A sum of squares for two coupled anharmonic coordinates

(a) A particle in two dimensions has H = −∇² + V with V = y⁴/2 + xy²/4 + 2x² + 2xy (ħ²/2m = 1). E₀ is its lowest energy. Enclose E₀ between a sum of squares and a Gaussian.
(b) As in (a), with V = y⁴/2 + xy²/2 + 2x² + 2xy.
(c) As in (a), with V = y⁴/2 + xy² + 2x² + 2xy.

Bounds are rounded outwards (lower ones down, upper ones up). Gaps and percentages come from the rounded numbers as printed.

(a) For any real vector field W, H = ΣAᵢ†Aᵢ + U with Aᵢ = ∂ᵢ + Wᵢ and U = V + div W − |W|². So E₀ ≥ min U.

W = (x/2, y/2) has div W = 1 and |W|² = x²/4 + y²/4, so
  U = y⁴/2 + xy²/4 + 7x²/4 + 2xy − y²/4 + 1
    = (1/2)(y² + x/4 − 11/12)² + (55/32)(x + 32y/55 + 1/15)² + (14/165)(y − 11/14)² + 131/252
and E₀ ≥ 131/252 > 0.51.

W = (13x/10 + y/2 + 1/10, x/2 + 7y/10 − 7/100) has div W = 2 and |W|² = 97x²/50 + 2xy + 37y²/50 + 19x/100 + y/500 + 149/10000, so
  U = y⁴/2 + xy²/4 + 3x²/50 − 37y²/50 − 19x/100 − y/500 + 19851/10000
    = (1/2)(y² + x/4 − 19/25)² + 23x²/800 + (1/50)(y − 1/20)² + 1357/800
and E₀ ≥ 1357/800 > 1.69.

Upper bound. Let ψ² be Gaussian with covariance C = [[α, κ], [κ, β]] and mean (x₀, y₀), so that its kinetic energy is tr C⁻¹/4. Here ⟨V⟩ = y₀⁴/2 + 3y₀²β + 3β²/2 + x₀y₀²/4 + x₀β/4 + y₀κ/2 + 2x₀² + 2α + 2x₀y₀ + 2κ. With α = 1/2, β = 1/2, κ = −1/6, x₀ = 0 and y₀ = 0, E₀ ≤ (9/16 + 9/16) + (3/8 + 1 − 1/3) = 13/6 < 2.17.

So 1.69 ≤ E₀ ≤ 2.17, a gap of 21% of the zero-point energy (2.29). Numerically (uncertified) E₀ ≈ 2.104. On the same scale the lower bounds 0.51 and 1.69 miss it by 70% and 18%, and the upper by 2.9%.

(b) W = (x/2, y/2) has div W = 1 and |W|² = x²/4 + y²/4, so
  U = y⁴/2 + xy²/2 + 7x²/4 + 2xy − y²/4 + 1
    = (1/2)(y² + x/2 − 11/12)² + (13/8)(x + 8y/13 + 11/78)² + (2/39)(y − 11/4)² + 23/144
and E₀ ≥ 23/144 > 0.15.

W = (5x/4 + y/2 + 3/16, x/2 + 3y/4 − 1/8) has div W = 2 and |W|² = 29x²/16 + 2xy + 13y²/16 + 11x/32 + 13/256, so
  U = y⁴/2 + xy²/2 + 3x²/16 − 13y²/16 − 11x/32 + 499/256
    = (1/2)(y² + x/2 − 13/16)² + (1/16)(x + 1/2)² + 821/512
and E₀ ≥ 821/512 > 1.60.

Upper bound. Here ⟨V⟩ = y₀⁴/2 + 3y₀²β + 3β²/2 + x₀y₀²/2 + x₀β/2 + y₀κ + 2x₀² + 2α + 2x₀y₀ + 2κ. With α = 1/2, β = 1/2, κ = −1/6, x₀ = −1/6 and y₀ = 1/6, E₀ ≤ (9/16 + 9/16) + (1081/2592 − 31/432 + 19/18 − 7/18) = 5539/2592 < 2.14.

So 1.60 ≤ E₀ ≤ 2.14, a gap of 23% of the zero-point energy (2.36). Numerically (uncertified) E₀ ≈ 2.075. On the same scale the lower bounds 0.15 and 1.60 miss it by 82% and 20%, and the upper by 2.8%.

(c) W = (x + y/2 + 1/2, x/2 + 3y/4 − 3/8) has div W = 7/4 and |W|² = 5x²/4 + 7xy/4 + 13y²/16 + 5x/8 − y/16 + 25/64, so
  U = y⁴/2 + xy² + 3x²/4 + xy/4 − 13y²/16 − 5x/8 + y/16 + 87/64
    = (1/2)(y² + x − 15/16)² + (1/4)(x + y/2 + 5/8)² + (1/16)(y − 3/4)² + 403/512
and E₀ ≥ 403/512 > 0.78.

W = (3y²/10 + 13x/10 + y/2 + 1/5, x/2 + 4y/5 − 3/10) has div W = 21/10 and |W|² = 9y⁴/100 + 39xy²/50 + 3y³/10 + 97x²/50 + 21xy/10 + 101y²/100 + 11x/50 − 7y/25 + 13/100, so
  U = 41y⁴/100 + 11xy²/50 − 3y³/10 + 3x²/50 − xy/10 − 101y²/100 − 11x/50 + 7y/25 + 197/100
    = (41/100)(y² + 11x/41 − 15y/41 − 58/41)² + (5/164)(x − 8y/25 + 187/125)² + (23/250)(y − 72/115)² + 601/575
and E₀ ≥ 601/575 > 1.04.

Upper bound. Here ⟨V⟩ = y₀⁴/2 + 3y₀²β + 3β²/2 + x₀y₀² + x₀β + 2y₀κ + 2x₀² + 2α + 2x₀y₀ + 2κ. With α = 1/2, β = 1/2, κ = −1/4, x₀ = −1/2 and y₀ = 1/2, E₀ ≤ (2/3 + 2/3) + (25/32 − 5/8 + 3/2 − 1) = 191/96 < 1.99.

So 1.04 ≤ E₀ ≤ 1.99, a gap of 34% of the zero-point energy (2.80). Numerically (uncertified) E₀ ≈ 1.884. On the same scale the lower bounds 0.78 and 1.04 miss it by 39% and 30%, and the upper by 3.8%.